The form factor and kinetic energy of a valence electron in Hellmann's pseudopotential, for l = 3

One particle moves in the 3D continuum with H = −½∇² + V, where V = −1/r + exp(−r/2)/(2r). Its lowest state with angular momentum l = 3 is ψ, with energy E₀. Enclose the form factor F = ⟨sin(qr)/(qr)⟩ at q = 1/10 and the kinetic energy ⟨T⟩, using trial functions that are r³ exp(−κr) times a polynomial of n terms. Bounds are rounded outwards. Widths are taken from the printed bounds; other table entries, intermediate steps and diagnostics use unrounded values.

The bound τ is rounded up, except where it multiplies another number. The table's energies E and the margin after “within” are rounded up too.

The core term is positive, so V ≥ −1/r, and the second l = 3 level is at least that Coulomb problem's, β = −1/50.

Take the radial trial function φ = g = r³ exp(−r/4). Averages over the density g²r² are [rᵏ exp(−μr)] = (1/20643840)(k + 8)!/(1/2 + μ)^(k + 9). Hφ = hg, with h = −1/32 + exp(−r/2)/(2r). So E = [h] = −1/32 + 1/8192 = −255/8192 ≈ −0.031128, and [h²] = 1/1024 − 1/131072 + 1/1959552 ≈ 0.000969443, which before rounding leaves the variance σ² ≈ 4.9542×10⁻⁷. By Temple and Eckart, φ's angle to ψ has tan θ ≤ τ = σ/(β − E) = 0.00070386/0.011128 ≈ 0.063252.

Expanding ⟨ψ|A|φ⟩ about either state shows that their means differ by at most τ(Δ + Δ_ψ), where Δ and Δ_ψ are the standard deviations of A in φ and ψ. For A = sin(r/10)/(r/10), φ has ⟨A⟩ ≈ 0.5342 and ⟨A²⟩ ≈ 0.34111, so Δ = 0.2360. The gap limits ψ's spread: Aψ's excited part has the energy ½⟨A′²⟩, so Δ_ψ² ≤ ⟨A′²⟩/(2(β − E)) ≤ 0.3352², as |A′| ≤ 1/20. So ⟨A⟩ ≤ 0.5342 + 0.06325×(0.2360 + 0.3352) ≈ 0.5704, and likewise ⟨A⟩ ≥ 0.498.

Take A = T. For l = 3, the kinetic energy T obeys T/2 − 1/r ≥ −1/16, so T ≤ 2(H + 1/16). The error δ = φ − ψ cos θ has ‖δ‖² ≤ τ²/(1 + τ²) = 0.0039849 and, by Temple, ⟨δ|H − E₀|δ⟩ = E − E₀ ≤ σ²/(β − E) = 4.453×10⁻⁵. So ⟨δ|T|δ⟩ ≤ 2(4.45×10⁻⁵ + 0.00398×0.03137) < 0.000340. In φ, ⟨A⟩ = 1/32 = 0.03125, and since √⟨A⟩ is a norm, cos θ √⟨A⟩ in ψ is within 0.0185 of 0.1768. That gives [0.0250, 0.0383].

Each row takes the round κ with the least τ, in a range set by a numerical estimate of ⟨r⟩, with round coefficients up to n = 2 and Ritz vectors beyond, all evaluated in exact rationals. The times leave out the search:
n | κ | ms | E | σ | τ | F in φ | in ψ | ⟨T⟩ in φ | in ψ
1 | 1/4 | 0.3 | −0.0311279 | 0.000704 | 0.0633 | 0.5342 | [0.498, 0.571] | 0.03125 | [0.0250, 0.0383]
2 | no smaller τ found | – | – | – | – | – | – | – | –
3 | 1/4 | 2 | −0.0311318 | 0.000464 | 0.0417 | 0.5288 | [0.505, 0.553] | 0.03067 | [0.0265, 0.0352]
4 | 3/10 | 3 | −0.0311328 | 0.000133 | 0.0120 | 0.5290 | [0.522, 0.536] | 0.03068 | [0.0294, 0.0320]
6 | 1/3 | 6 | −0.0311328 | 1.60×10⁻⁵ | 0.00144 | 0.5290 | [0.5281, 0.5299] | 0.03068 | [0.03052, 0.03083]
8 | 1/3 | 9 | −0.0311328 | 3.24×10⁻⁶ | 0.000291 | 0.52901 | [0.52884, 0.52918] | 0.030675 | [0.030645, 0.030705]
12 | 3/8 | 18 | −0.0311328 | 8.06×10⁻⁷ | 7.24×10⁻⁵ | 0.529007 | [0.528965, 0.529049] | 0.030675 | [0.030667, 0.030683]

The last intervals are 0.016% and 0.052% of their middles wide. Finite differences (uncertified) give F = 0.5290 and ⟨T⟩ = 0.03067, and the rest of the spectrum from −0.0199, so β keeps 99% of the gap. The worked φ's true tan θ is 0.012, against 0.064. For F, the true Δ_ψ is 0.236, against the last row's bound of 0.336.